Temple's inequality by Wick ordering in two dimensions

A particle in two dimensions has H = −∇² + V with V = x⁴/5 − x³y/10 + y⁴/2 + 4x² + y² (ħ²/2m = 1). E₀ is its lowest energy. Enclose E₀ from the mean and variance of H in a Gaussian.

Bounds are rounded outwards (lower ones down, upper ones up), and energy variances are rounded up. Gaps and percentages come from the rounded numbers as printed.

The ground state is unchanged by every reversal of coordinates that keeps V; let E₁ be the next such level. With V₀ = 4x² + 9y²/4,
  V − V₀ = (1/5)(x² − xy/4 − 5y²/8)² + (27/64)(−2xy/27 + y² − 40/27)² + (127/540)(xy − 25/127)² − 475/508
V₀'s first such excited state is the one that grows as y² times its Gaussian, at 2 + 3/2 + 3 + 3 = 19/2, so E₁ ≥ 19/2 − 475/508 > 17/2 = ρ. If E₁ ≥ ρ, then (H − E₀)(H − ρ) ≥ 0, so a state of mean energy η < ρ and variance σ² gives Temple's bounds η − σ²/(ρ − η) ≤ E₀ ≤ η.

If a Gaussian φ² gives x the variance α, the Wick powers :x²: = x² − α, :x³: = x³ − 3αx and :x⁴: = x⁴ − 6αx² + 3α² are orthogonal, with ⟨(:xⁿ:)²⟩ = n!αⁿ. Mixed powers are their products. In them, the constant term of Hφ/φ is η and the rest gives σ².

Take φ = e^(−x² − 3y²/4), with variances (1/4, 1/3). Then
  Hφ/φ = x⁴/5 − x³y/10 + y⁴/2 − 5y²/4 + 7/2
    = (1/5):x⁴: − (1/10):x³y: + (1/2):y⁴: + (3/10):x²: − (3/40):xy: − (1/4):y²: + 263/80
  σ² = (1/5)²(3/32) + (1/10)²(1/32) + (1/2)²(8/27) + (3/10)²(1/8) + (3/40)²(1/12) + (1/4)²(2/9) ≤ 0.104
with 71% of that from :y⁴:. So η = 263/80 and E₀ ≥ 263/80 − 0.104/(17/2 − 263/80) > 3.2675.

So 3.2675 ≤ E₀ ≤ 3.2875, a gap of 0.61% of the zero-point energy. Numerically (uncertified) E₀ ≈ 3.27778. On the same scale the lower bound misses it by 0.31%, and the upper by 0.30%.